Weighted cluster bounds for the ionic Hubbard model on the chain at n = 1

Spin-½ electrons move on an infinite one-dimensional lattice with sites A and B in each cell. Each cell's bonds, with the far end's cell offset in brackets, are A–B, B–A(1). Each site has two bonds.

  H = −Σ_bonds t T_ij + Σ_sites [(U/2) q_i² + ε q_i],

with T_ij = Σ_σ (c†_iσ c_jσ + h.c.) and q_i = n_i − 1. Here t = 1 and U = 4; ε = 0.5 on A; ε = −0.5 on B. There is n = 1 electron per site, and e is the ground-state energy per site. How well do clusters of 2 to 8 sites, and stars, bound e from below?

Bounds are rounded outwards (lower ones down, upper ones up), and levels are rounded down unless marked “about”. Unless stated otherwise, gaps and percentages come from the printed numbers.

Single bonds. Sharing each site's terms equally among its bonds writes H as a sum of two-site operators h.
  2 per cell (1 = A, 2 = B): h = −T_12 + (q_1² + q_2²) + 0.25 q_1 − 0.25 q_2. Its covalent and two ionic singlets form [[0, −√2, −√2], [−√2, 2.5, 0], [−√2, 0, 1.5]]. With N = 0 to 4 electrons the lowest levels are 2, 1 − 0.25√17 ≥ −0.0308, −1.2576, 1 − 0.25√17 ≥ −0.0308 and 2.
A bond holds N = 2 on average, and that level lies on the levels' lower convex hull, so e ≥ −1.2576.

Stars. Give each site its own terms and half of each of its bonds. Its neighbours then enter through a single orbital 2, with hopping ½√(Σt²).
  A: Σt² = 2 × 1², so h = −√0.5 T_12 + 2 q_1² + 0.5 q_1, with lowest levels 1.5, 0.75 − 0.25√17 ≥ −0.2808, −0.7517, 1.25 − 0.25√33 ≥ −0.1862 and 2.5 for N = 0 to 4.
  B: Σt² = 2 × 1², so h = −√0.5 T_12 + 2 q_1² − 0.5 q_1, with lowest levels 2.5, 1.25 − 0.25√33 ≥ −0.1862, −0.7517, 0.75 − 0.25√17 ≥ −0.2808 and 1.5 for N = 0 to 4.
So e ≥ [−0.7517 − 0.7517]/2 = −0.7517.

Upper bounds come from trial states. Uncorrelated sites, filled at random so as to minimize just the on-site terms, have energy 0. A Hartree–Fock state (local spins up to 0.38, hardly any net spin) gives e ≤ −0.4857. Matrix-product states of bond dimension 16, 40 and 100 give e ≤ −0.5895, −0.5913 and −0.5914. A gap is the distance from a lower bound to −0.5914, relative to the energy 0.5914 gained over the uncorrelated sites.

Anderson's clusters. Averaging a ground state over the lattice's symmetries keeps its energy and gives equivalent terms equal means. So if a cluster operator h has the same total coefficient, for each type of term, as one cell of H − μ Σ q_i, then 2e = ⟨h⟩, which is at least the lowest level λ of h over all sectors of particle number and Sᶻ. Each bound has its own best μ, and a cluster's means refer to a mixture of the lowest states of h with the right density. The table gives the lower bound on e when each total is shared equally, and when the shares are optimized. Sites are named by position, so B1 is site B of cell 1.
row | sites | bonds | largest sector | equal weights | optimized | gap | seconds
(a) | A0 B0 A1 | 2 | 9 | −0.7632 | −0.7632 | 29% | <0.1
(b) | A0 B0 A1 B1 | 3 | 36 | −0.8022 | −0.7016 | 19% | 0.1
(c) | A0 B0 A1 B1 A2 | 4 | 100 | −0.6972 | −0.6408 | 8.4% | 0.2
(d) | A0 B0 A1 B1 A2 B2 | 5 | 400 | −0.7166 | −0.6320 | 6.9% | 0.7
(e) | A0 B0 A1 B1 A2 B2 A3 | 6 | 1225 | −0.6686 | −0.6139 | 3.8% | 1
(f) | A0 B0 A1 B1 A2 B2 A3 B3 | 7 | 4900 | −0.6805 | −0.6112 | 3.3% | 25
With equal weights (b), (d) and (f) each lose to some smaller cluster. Optimized, (c) with 5 sites beats every equal-weight row.

Number the sites as listed, from 1. Row (b) has bonds 12 23 34. Its optimized weights, at μ = 0, round to
  h = −0.48 T_12 − T_23 − 0.52 T_34 + 0.15 q_1² + 1.85 q_3² + 1.79 q_2² + 0.21 q_4² + 0.03 q_1 + 0.47 q_3 − 0.46 q_2 − 0.04 q_4.
With 0, 1, 2, … electrons the lowest levels are about 4.00, 1.01, −0.83, −1.17, −1.403, −1.17, −0.85, 0.97, 4.00. The proved minimum gives e ≥ −1.4031/2 ≥ −0.7016.

Row (c) has bonds 12 23 34 45. Its optimized weights, at μ = −0.11, round to
  h = −0.58(T_12 + T_45)/2 − 1.42(T_23 + T_34)/2 + 0.15(q_1² + q_5²)/2 + 1.85 q_3² + 2(q_2² + q_4²)/2 + 0.11(q_1 + q_5)/2 + 0.5 q_3 − 0.39(q_2 + q_4)/2.
The levels are about 3.78, 1.48, −0.19, −1.03, −1.281, −1.281, −1.17, −0.86, −0.18, 1.37, 4.22. The proved minimum gives e ≥ −1.2815/2 ≥ −0.6408.

Row (d) has bonds 12 23 34 45 56. Its optimized weights, at μ = 0, round to
  h = −0.17 T_12 − 0.5 T_23 − 0.67 T_34 − 0.5 T_45 − 0.16 T_56 + 0.03 q_1² + 1.3 q_3² + 0.67 q_5² + 0.67 q_2² + 1.3 q_4² + 0.03 q_6² + 0.33 q_3 + 0.17 q_5 − 0.17 q_2 − 0.33 q_4.
The levels are about 4.00, 1.79, 0.25, −0.58, −1.14, −1.21, −1.264, −1.21, −1.14, −0.58, 0.25, 1.79, 4.00. The proved minimum gives e ≥ −1.2641/2 ≥ −0.6321. A separate certificate, not shown, has less rounded coefficients, and its own minimum over all particle numbers gives −0.6320.

Row (e) has bonds 12 23 34 45 56 67. In its certificate, at μ = −0.04, h is the sum over rows of the coefficient times the average of the operators.
operators | equal share | mean at equal shares (uncertified) | optimized coefficient, rounded
T_ij, total −2:
  T_12, T_67 | 1/3 | 1.31 | −0.25
  T_23, T_56 | 1/3 | 0.88 | −0.71
  T_34, T_45 | 1/3 | 1.08 | −1.04
q_i² on A, total 2:
  q_1², q_7² | 1/2 | 0.18 | 0.02
  q_3², q_5² | 1/2 | 0.24 | 1.98
q_i² on B, total 2:
  q_2², q_6² | 2/3 | 0.24 | 0.92
  q_4² | 1/3 | 0.25 | 1.08
q_i on A, total 0.54:
  q_1, q_7 | 1/2 | −0.06 | 0.02
  q_3, q_5 | 1/2 | −0.07 | 0.52
q_i on B, total −0.46:
  q_2, q_6 | 2/3 | 0.06 | −0.21
  q_4 | 1/3 | 0.07 | −0.25
The levels are about 3.92, 2.06, 0.74, −0.11, −0.76, −1.14, −1.227, −1.228, −1.203, −1.11, −0.83, −0.25, 0.66, 2.22, 4.08. The proved minimum gives e ≥ −1.2279/2 ≥ −0.6140. A separate certificate with less rounded coefficients gives −0.6139. Equal weights let ⟨T_12⟩ exceed ⟨T_23⟩ by 0.43, and the optimum brings both to about 1.04.

Reweighting (e) gains 0.0547, or 71% of its gap at equal weights. By the unrounded bounds of separate runs, reweighting only T_ij gives 19% of that gain, only q_i² gives 7% and only q_i gives under 1%. Reweighting all but T_ij gives 8%, all but q_i² gives 20% and all but q_i gives 82%.

The gap 0.0225 of (e) splits among the terms of H by the difference of their uncertified means:
term | coefficient per site | mean in the bound | in the best trial state | part of the gap
T_ij | −1 | 1.03814 | 0.98813 | 0.050
q_i² on A | 1 | 0.22910 | 0.21650 | −0.013
q_i² on B | 1 | 0.23499 | 0.21650 | −0.018
q_i on A | 0.25 | −0.07960 | −0.07274 | 0.002
q_i on B | −0.25 | 0.07960 | 0.07274 | 0.002

Result: −0.6112 ≤ e ≤ −0.5914, a gap of 3.3%. The lower bound comes from row (f), by a separate certificate that is not shown. The best mean-field energy found, −0.4857, is too high by 0.1057 to 0.1255.